Ground-state bootstrap of a soft mode with three components

On the whole of ℝ³, with ħ = 1, H = ½(p_x² + p_y² + p_z²) + V and
  V = −3(x² + y² + z²) + (x² + y² + z²)² − 0.25(x²y² + x²z² + y²z²) − 0.5xyz.
Bound the ground energy E₀ on both sides.

Bounds, including derived ones, are rounded outwards (lower ones down, upper ones up). Widths and growth factors come from the printed numbers, and keep two significant digits.

Expanded, V = x⁴ + 1.75x²y² + 1.75x²z² + y⁴ + 1.75y²z² + z⁴ − 0.5xyz − 3x² − 3y² − 3z². The ground state is invariant under (y, z) → (−y, −z), (x, z) → (−x, −z), (y, z) → (z, y) and (x, y) → (y, x). The partial derivatives of V are
  V_x = 4x³ + 3.5xy² + 3.5xz² − 0.5yz − 6x
  V_y = 3.5x²y + 4y³ + 3.5yz² − 0.5xz − 6y
  V_z = 3.5x²z + 3.5y²z + 4z³ − 0.5xy − 6z
Stationarity, ⟨[H, O]⟩ = 0, gives
  O = xp_x: ⟨p_x²⟩ = 4⟨x⁴⟩ + 3.5⟨x²y²⟩ + 3.5⟨x²z²⟩ − 0.5⟨xyz⟩ − 6⟨x²⟩
So E₀ = ⟨ε⟩, with ε = 3x⁴ + 5.25x²y² + 5.25x²z² + 3y⁴ + 5.25y²z² + 3z⁴ − 1.25xyz − 6x² − 6y² − 6z².

Every state has ⟨O†O⟩ ≥ 0, and the ground state also has ⟨O†[H, O]⟩ ≥ 0, as O cannot lower its energy. For O = ∂_x + W, with a polynomial W, these are ⟨P⟩ ≥ 0 and ⟨N⟩ ≥ 0, where
  P = xV_x + W² − W_x, N = ½V_xx − 2WV_x + 0.5|∇W|², and likewise in the other variables.

From below:
  O = ∂_x + 0.8x − 0.2yz: P₁ = 4x⁴ + 3.5x²y² + 3.5x²z² + 0.04y²z² − 0.82xyz − 5.36x² − 0.8
  O = ∂_y + 0.8y − 0.2xz: P₂ = 3.5x²y² + 0.04x²z² + 4y⁴ + 3.5y²z² − 0.82xyz − 5.36y² − 0.8
  O = ∂_z + 0.8z − 0.2xy: P₃ = 0.04x²y² + 3.5x²z² + 3.5y²z² + 4z⁴ − 0.82xyz − 5.36z² − 0.8
  ε − 0.5P₁ − 0.5P₂ − 0.5P₃ = x⁴ + 1.73x²y² + 1.73x²z² + y⁴ + 1.73y²z² + z⁴ − 0.02xyz − 3.32x² − 3.32y² − 3.32z² + 1.2
This equals −1.9 + Σ vᵀGv, where the positive pivots of G's Gaussian elimination show that it is a sum of squares:
  v = (z², y², x², 1), G = [1, 0.865, 0.85, −1.66; 0.865, 1, 0.865, −1.67; 0.85, 0.865, 1, −1.66; −1.66, −1.67, −1.66, 3.1], pivots ≈ 1.0, 0.25, 0.21, 0.049
  v = (xz, y), G = [0.03, −0.01; −0.01, 0.02], pivots ≈ 0.030, 0.017
Hence E₀ ≥ −1.9.

From above:
  O = ∂_x + 2.4x: N₄ = −19.2x⁴ − 16.8x²y² − 16.8x²z² + 2.4xyz + 34.8x² + 1.75y² + 1.75z² − 0.12
  O = ∂_y + 2.4y: N₅ = −16.8x²y² − 19.2y⁴ − 16.8y²z² + 2.4xyz + 1.75x² + 34.8y² + 1.75z² − 0.12
  O = ∂_z + 2.4z: N₆ = −16.8x²z² − 16.8y²z² − 19.2z⁴ + 2.4xyz + 1.75x² + 1.75y² + 34.8z² − 0.12
  −ε − 0.16N₄ − 0.16N₅ − 0.16N₆ = 0.072x⁴ + 0.126x²y² + 0.126x²z² + 0.072y⁴ + 0.126y²z² + 0.072z⁴ + 0.098xyz − 0.128x² − 0.128y² − 0.128z² + 0.0576
This equals −0.06 + 0.03y²z² + Σ vᵀGv:
  v = (z², y², x², 1), G = [0.072, 0.048, 0.063, −0.079; 0.048, 0.072, 0.018, −0.064; 0.063, 0.018, 0.072, −0.064; −0.079, −0.064, −0.064, 0.1176], pivots ≈ 0.072, 0.040, 0.0025, 0.027
  v = (xy, z), G = [0.09, 0.049; 0.049, 0.03], pivots ≈ 0.090, 0.0033
Hence E₀ ≤ 0.06.

Give weight 1 to x, y and z and weight 2 to each momentum. Both conditions, for all O up to a total weight, and stationarity, for products of two such O, form a semidefinite program in the moments. Its least and greatest ⟨H⟩ bound E₀, and its duals are checked exactly. The width between the bounds is relative to the zero-point energy, E₀ − min V ≈ 1.99.

constraints | free moments | lower | upper | width | seconds
⟨V⟩ with position moments only | 4 | −2.6656 | none | — | 0.02
weight 2, without ⟨O†[H, O]⟩ ≥ 0 | 4 | −1.83 | none | — | 0.03
weight 2 (13 operators) | 5 | −1.83 | −0.03 | 0.90 | 0.05
weight 3 (32 operators) | 12 | −0.726 | −0.13 | 0.30 | 0.1
weight 4 (71 operators) | 21 | −0.68097 | −0.596 | 0.043 | 0.3
weight 5 (140 operators) | 38 | −0.6801195 | −0.67967 | 2.3×10⁻⁴ | 0.9
weight 6 (259 operators) | 61 | −0.68011067 | −0.6801069 | 1.9×10⁻⁶ | 5
weight 7 (448 operators) | 100 | −0.68011041 | −0.68011037 | 2.0×10⁻⁸ | 33

Trial states give E₀ ≤ −0.57 (Hartree product) and E₀ ≤ −0.68011017 (24 oscillator states a variable). The bootstrap's upper bound passes the first at weight 4.

With constraints left out at weight 5, each bound's distance from the opposite end of the best interval, [−0.68011041, −0.68011037], grows by the factor in brackets:

restriction | lower | upper
momenta appear in no product | −0.79 (×12000) | −0.08 (×1400)
no product of two momenta | −0.6816 (×160) | −0.646 (×77)
no O above weight 2 mixes variables | −0.91 (×25000) | −0.11 (×1300)
no O above weight 2 mixes three variables | −0.680204 (×10) | −0.6756 (×10)
⟨O†O⟩ only to weight 4 | −0.68022 (×12) | −0.663 (×39)

The same constraints bound other means. The further columns are uncertified.

mean of | certified at weight 5 | a loose optimum at weight 2, without ⟨O†[H, O]⟩ ≥ 0 | Hartree product state
x² | [0.47697, 0.47705] | 0.6143 | 0.45
x²y² | [0.18949, 0.18958] | 0.38 | 0.20
x⁴ | [0.54890, 0.54908] | 0.3774 | 0.48
p_x² | [0.65257, 0.65289] | 0.42 | 0.64

The loose optimum has ⟨x⁴⟩/⟨x²⟩² = 1.00, as if |x| took a single value, while the true ratio is in [2.411, 2.414]. O = x + 0.05yz − 0.1x³ − 0.08xy² − 0.08xz² has zero mean, ⟨O[H, O]⟩ ≤ 0.325 and ⟨O²⟩ ≥ 0.3268, so E₁ − E₀ ≤ 0.995 (diagonalization gives 0.987). The variance of x is at least 0.476, so the dipole sum rule makes its polarizability at least 4 × 0.476² ≥ 0.906.